From DQG towards DQG+T1+T2, one inequality at a time: quartet MgN, (5e, 7o)

The bond length is set to 2.10 Å. H is the Coulomb Hamiltonian of 5 electrons in the 7 natural orbitals of a ⁴A₂ CASSCF/cc-pVDZ solution, with 7 inner orbitals (5 a₁, 1 b₁, 1 b₂) kept full. This finite model is defined by its integrals in double precision, and its lower bounds say nothing about the continuum.

Orbitals (C2v labels; main atomic weights; outer means beyond the valence shells):
1 (a₁): σ; N 2p 65%, Mg 3s 26%
2 (a₁): σ*; Mg 3s 64%, Mg 3p 17%
3 (b₁), 4 (b₂): N 2pπ
5 (a₁): σ*; Mg 3p 50%, N 2p 8%, non-valence 34%
6 (b₁), 7 (b₂): partly outer N pπ

The determinant Φ with occupations |2111000⟩ and unpaired spins up lies at −253.9737 hartree. E is H's lowest quartet eigenvalue, in millihartree (mEh) from there, and −E will be called the correlation energy. Starting from the DQG lower bound, how much does each short violated inequality of type T1 or T2 buy?

Energy bounds are rounded outwards (lower ones down, upper ones up). The gaps and percentages that follow come from the printed numbers.

⟨H⟩ is linear in the one- and two-electron density matrices (the moments), so its minimum under conditions that every state obeys is a lower bound, here certified in interval arithmetic. The minimizing moments are called the optimum. With annihilators a, occupations n = a†a and their total N, ⟨B†B⟩ ≥ 0 for any linear combination B of monomials aa (D), a†a† (Q) or a†a (G). For aaa (T1) or a†aa (T2), the three-electron terms cancel in ⟨B†B + BB†⟩ ≥ 0. With S_z = S = 3/2, the sum rules are ⟨X(N↑ − 4)⟩ = ⟨X(N↓ − 1)⟩ = ⟨XS₊⟩ = 0 for X = 1 or a†a.

Full CI (64 ⁴A₂ functions) gives a state Ψ with the leading weights |2111000⟩ 0.966, |1111100⟩ 0.0085, |0111200⟩ 0.0066, |1101110⟩ 0.0041, |1110101⟩ 0.0041, |0211100⟩ 0.0023 and occupations 1.960, 1.004, 0.992, 0.992, 0.035, 0.009, 0.009. Ψ proves E ≤ −47.4153 and is numerically exact, so a lower bound's gap to that is its own slack. DQG gives E ≥ −48.256, a gap of 1.8% of the correlation energy, and DQG+T1+T2 gives E ≥ −47.4270 (0.025%, in 2.5 s). Each step below finds a few monomials that expose a violation in the last optimum, imposes the condition on all their combinations (a small block of its matrix), and minimizes again. Progress is given as a share of the way from DQG to DQG+T1+T2. Moments are uncertified, and those of the DQG optimum include the occupations 1.958, 1.004, 0.992, 0.992, 0.036, 0.010, 0.010.

Step 1. The optimum violates T1 on orbitals 3 [N 2pπ] and 6 [partly outer N pπ]. Take B₁ = a₆↓a₆↑a₃↑ and B₂ = a₆↑a₃↓a₃↑ (braces are anticommutators).
rounded mean of | Ψ | DQG
{B₁†, B₁} = n₃↑n₆↑n₆↓ + (1−n₃↑)(1−n₆↑)(1−n₆↓) = 1 − n₃↑ − n₆↑ − n₆↓ + n₃↑n₆↑ + n₃↑n₆↓ + n₆↑n₆↓ | 0.00060 | 0.00031
{B₂†, B₂} = n₃↑n₃↓n₆↑ + (1−n₃↑)(1−n₃↓)(1−n₆↑) | 0.00035 | 0.00005
{B₁†, B₂} = −[n₃↑n₆↑ − (1−n₃↑)(1−n₆↑)]a†₆↓a₃↓ = (1 − n₃↑ − n₆↑)a†₆↓a₃↓ | −0.00032 | −0.00031
In the last column the cross term's size exceeds the Cauchy–Schwarz limit √(0.00031×0.00005) = 0.00012. For B = B₁ + B₂, ⟨B†B + BB†⟩ = 0.00031 + 0.00005 − 2×0.00031 = −0.00026, against 0.00031 in Ψ. Then E ≥ −48.255, up by 0.001, and 0.1% of the way.

Step 2. The optimum violates T1 on orbitals 1 [σ], 2 [σ*], 3 [N 2pπ] and 5 [σ*]. Take B₁ = a₃↑a₂↑a₁↓ and B₂ = a₅↑a₃↓a₂↑.
rounded mean of | Ψ | after step 1
{B₁†, B₁} = n₁↓n₂↑n₃↑ + (1−n₁↓)(1−n₂↑)(1−n₃↑) = 1 − n₁↓ − n₂↑ − n₃↑ + n₁↓n₂↑ + n₁↓n₃↑ + n₂↑n₃↑ | 0.96991 | 0.96862
{B₂†, B₂} = n₂↑n₃↓n₅↑ + (1−n₂↑)(1−n₃↓)(1−n₅↑) | 0.00058 | 0.00030
{B₁†, B₂} = −[n₂↑ + (1−n₂↑)]a†₁↓a†₃↑a₅↑a₃↓ = −a†₁↓a†₃↑a₅↑a₃↓ | −0.02073 | −0.02059
In the last column the cross term's size exceeds the Cauchy–Schwarz limit √(0.96862×0.00030) = 0.01705. For B = B₁ + 35B₂, ⟨B†B + BB†⟩ = 0.96862 + 1225×0.00030 − 70×0.02059 = −0.10518, against 0.22931 in Ψ. Then E ≥ −48.249, up by 0.006, and 0.8% of the way.

Step 3. The optimum violates T2 on orbitals 1 [σ], 2 [σ*], 3 [N 2pπ] and 6 [partly outer N pπ]. Take B₁ = a†₃↓a₃↑a₂↑, B₂ = a†₆↓a₃↑a₁↑ and B₃ = a†₁↓a₆↑a₃↑.
rounded mean of | Ψ | after step 2
{B₁†, B₁} = n₂↑n₃↑(1−n₃↓) + (1−n₂↑)(1−n₃↑)n₃↓ = n₃↓ + n₂↑n₃↑ − n₂↑n₃↓ − n₃↑n₃↓ | 0.98642 | 0.98597
{B₂†, B₂} = n₁↑n₃↑(1−n₆↓) + (1−n₁↑)(1−n₃↑)n₆↓ | 0.97830 | 0.97735
{B₃†, B₃} = (1−n₁↓)n₃↑n₆↑ + n₁↓(1−n₃↑)(1−n₆↑) | 0.00028 | 0.00013
{B₁†, B₂} = −[n₃↑ + (1−n₃↑)]a†₂↑a†₆↓a₃↓a₁↑ = −a†₂↑a†₆↓a₃↓a₁↑ | 0.00013 | 0.00018
{B₁†, B₃} = [n₃↑ + (1−n₃↑)]a†₁↓a†₂↑a₆↑a₃↓ = a†₁↓a†₂↑a₆↑a₃↓ | −0.01057 | −0.01279
{B₂†, B₃} = [n₃↑ + (1−n₃↑)]a†₁↑a†₁↓a₆↓a₆↑ = a†₁↑a†₁↓a₆↓a₆↑ | −0.01197 | −0.01358
For B = B₁ + B₂ + 50B₃, the last column gives ⟨B†B + BB†⟩ = 0.98597 + 0.97735 + 2500×0.00013 + 2×0.00018 − 100×0.01279 − 100×0.01358 = −0.34832, against 0.41098 in Ψ. Then E ≥ −48.238, up by 0.011, and 2.2% of the way.

Step 4. The optimum violates T2 on orbitals 1 [σ], 2 [σ*], 4 [N 2pπ] and 7 [partly outer N pπ]. Take B₁ = a†₄↓a₄↑a₂↑ and B₂ = a†₁↓a₇↑a₄↑.
rounded mean of | Ψ | after step 3
{B₁†, B₁} = n₂↑n₄↑(1−n₄↓) + (1−n₂↑)(1−n₄↑)n₄↓ = n₄↓ + n₂↑n₄↑ − n₂↑n₄↓ − n₄↑n₄↓ | 0.98642 | 0.98613
{B₂†, B₂} = (1−n₁↓)n₄↑n₇↑ + n₁↓(1−n₄↑)(1−n₇↑) | 0.00028 | −0.00002
{B₁†, B₂} = [n₄↑ + (1−n₄↑)]a†₁↓a†₂↑a₇↑a₄↓ = a†₁↓a†₂↑a₇↑a₄↓ | 0.01057 | 0.01369
The last column's −0.00002 for B₂ is already impossible, and the cross term makes it worse. For B = B₁ − 44B₂, ⟨B†B + BB†⟩ = 0.98613 − 1936×0.00002 − 88×0.01369 = −0.25731, against 0.59834 in Ψ. Then E ≥ −48.224, up by 0.014, and 3.9% of the way.

Step 5. The optimum violates T1 on orbitals 1 [σ], 4 [N 2pπ], 5 [σ*] and 7 [partly outer N pπ]. Take B₁ = a₄↑a₁↓a₁↑ and B₂ = a₇↓a₅↑a₁↑.
rounded mean of | Ψ | after step 4
{B₁†, B₁} = n₁↑n₁↓n₄↑ + (1−n₁↑)(1−n₁↓)(1−n₄↑) = 1 − n₁↑ − n₁↓ − n₄↑ + n₁↑n₁↓ + n₁↑n₄↑ + n₁↓n₄↑ | 0.96712 | 0.96594
{B₂†, B₂} = n₁↑n₅↑n₇↓ + (1−n₁↑)(1−n₅↑)(1−n₇↓) | 0.00038 | 0.00007
{B₁†, B₂} = [n₁↑ + (1−n₁↑)]a†₁↓a†₄↑a₇↓a₅↑ = a†₁↓a†₄↑a₇↓a₅↑ | −0.01473 | −0.01399
In the last column the cross term's size exceeds the Cauchy–Schwarz limit √(0.96594×0.00007) = 0.00822. For B = B₁ + 46B₂, ⟨B†B + BB†⟩ = 0.96594 + 2116×0.00007 − 92×0.01399 = −0.17302, against 0.41604 in Ψ. Then E ≥ −48.217, up by 0.007, and 4.7% of the way.

Step 6. The optimum violates T2 on orbitals 1 [σ], 2 [σ*], 4 [N 2pπ] and 7 [partly outer N pπ]. Take B₁ = a†₄↓a₄↑a₂↑, B₂ = a†₇↓a₄↑a₁↑ and B₃ = a†₁↓a₇↑a₄↑.
rounded mean of | Ψ | after step 5
{B₁†, B₁} = n₂↑n₄↑(1−n₄↓) + (1−n₂↑)(1−n₄↑)n₄↓ = n₄↓ + n₂↑n₄↑ − n₂↑n₄↓ − n₄↑n₄↓ | 0.98642 | 0.98615
{B₂†, B₂} = n₁↑n₄↑(1−n₇↓) + (1−n₁↑)(1−n₄↑)n₇↓ | 0.97830 | 0.97745
{B₃†, B₃} = (1−n₁↓)n₄↑n₇↑ + n₁↓(1−n₄↑)(1−n₇↑) | 0.00028 | 0.00019
{B₁†, B₂} = −[n₄↑ + (1−n₄↑)]a†₂↑a†₇↓a₄↓a₁↑ = −a†₂↑a†₇↓a₄↓a₁↑ | −0.00013 | −0.00020
{B₁†, B₃} = [n₄↑ + (1−n₄↑)]a†₁↓a†₂↑a₇↑a₄↓ = a†₁↓a†₂↑a₇↑a₄↓ | 0.01057 | 0.01374
{B₂†, B₃} = [n₄↑ + (1−n₄↑)]a†₁↑a†₁↓a₇↓a₇↑ = a†₁↑a†₁↓a₇↓a₇↑ | −0.01197 | −0.01393
For B = B₁ − B₂ − 49B₃, the last column gives ⟨B†B + BB†⟩ = 0.98615 + 0.97745 + 2401×0.00019 + 2×0.00020 − 98×0.01374 − 98×0.01393 = −0.29147, against 0.42834 in Ψ. Then E ≥ −48.179, up by 0.038, and 9.3% of the way.

Step 7. The optimum violates T1 on orbitals 1 [σ], 2 [σ*], 4 [N 2pπ], 5 [σ*] and 7 [partly outer N pπ]. Take B₁ = a₄↑a₁↓a₁↑, B₂ = a₅↑a₄↑a₂↓ and B₃ = a₇↑a₂↓a₂↑, with {B₁†, B₃} = 0.
rounded mean of | Ψ | after step 6
{B₁†, B₁} = n₁↑n₁↓n₄↑ + (1−n₁↑)(1−n₁↓)(1−n₄↑) = 1 − n₁↑ − n₁↓ − n₄↑ + n₁↑n₁↓ + n₁↑n₄↑ + n₁↓n₄↑ | 0.96712 | 0.96590
{B₂†, B₂} = n₂↓n₄↑n₅↑ + (1−n₂↓)(1−n₄↑)(1−n₅↑) | 0.00998 | 0.01025
{B₃†, B₃} = n₂↑n₂↓n₇↑ + (1−n₂↑)(1−n₂↓)(1−n₇↑) | 0.00322 | 0.00279
{B₁†, B₂} = −[n₄↑ + (1−n₄↑)]a†₁↑a†₁↓a₅↑a₂↓ = −a†₁↑a†₁↓a₅↑a₂↓ | −0.04727 | −0.04898
{B₂†, B₃} = −[n₂↓ + (1−n₂↓)]a†₄↑a†₅↑a₇↑a₂↑ = −a†₄↑a†₅↑a₇↑a₂↑ | 0.00465 | 0.00490
For B = B₁ + 15B₂ − 24B₃, the last column gives ⟨B†B + BB†⟩ = 0.96590 + 225×0.01025 + 576×0.00279 − 30×0.04898 − 720×0.00490 = −0.11821, against 0.30124 in Ψ. Then E ≥ −48.176, up by 0.003, and 9.7% of the way.

Step 8. The optimum violates T1 on orbitals 1 [σ], 2 [σ*], 3 [N 2pπ], 5 [σ*] and 6 [partly outer N pπ]. Take B₁ = a₃↑a₁↓a₁↑, B₂ = a₅↑a₃↑a₂↓ and B₃ = a₆↑a₂↓a₂↑, with {B₁†, B₃} = 0.
rounded mean of | Ψ | after step 7
{B₁†, B₁} = n₁↑n₁↓n₃↑ + (1−n₁↑)(1−n₁↓)(1−n₃↑) = 1 − n₁↑ − n₁↓ − n₃↑ + n₁↑n₁↓ + n₁↑n₃↑ + n₁↓n₃↑ | 0.96712 | 0.96595
{B₂†, B₂} = n₂↓n₃↑n₅↑ + (1−n₂↓)(1−n₃↑)(1−n₅↑) | 0.00998 | 0.01019
{B₃†, B₃} = n₂↑n₂↓n₆↑ + (1−n₂↑)(1−n₂↓)(1−n₆↑) | 0.00322 | 0.00272
{B₁†, B₂} = −[n₃↑ + (1−n₃↑)]a†₁↑a†₁↓a₅↑a₂↓ = −a†₁↑a†₁↓a₅↑a₂↓ | −0.04727 | −0.04892
{B₂†, B₃} = −[n₂↓ + (1−n₂↓)]a†₃↑a†₅↑a₆↑a₂↑ = −a†₃↑a†₅↑a₆↑a₂↑ | −0.00465 | −0.00488
For B = B₁ + 15B₂ + 24B₃, the last column gives ⟨B†B + BB†⟩ = 0.96595 + 225×0.01019 + 576×0.00272 − 30×0.04892 − 720×0.00488 = −0.15578, against 0.30124 in Ψ. Then E ≥ −48.170, up by 0.006, and 10% of the way.

Some later steps, taken in the same way:
step | type | the block's lowest eigenvalue | E ≥ | of the way | gap over −E
10 | T1 | −0.00021 | −48.142 | 14% | 1.5%
15 | T1 | −0.000031 | −48.124 | 16% | 1.5%
20 | T1 | −0.000018 | −48.105 | 18% | 1.5%
28 | T1 | −0.000005 | −48.100 | 19% | 1.4%

At step 10, withdrawing the block of step 1, 2, 3, 4, 5, 6, 7 or 8 would cost under 0.001, 0.008, 0.029, under 0.001, 0.007, 0.026, 0.006 or 0.005 mEh. After step 28 the search finds nothing more to add. After step 28, the whole matrices still have an eigenvalue of −0.00029 in T1 and −0.00064 in T2.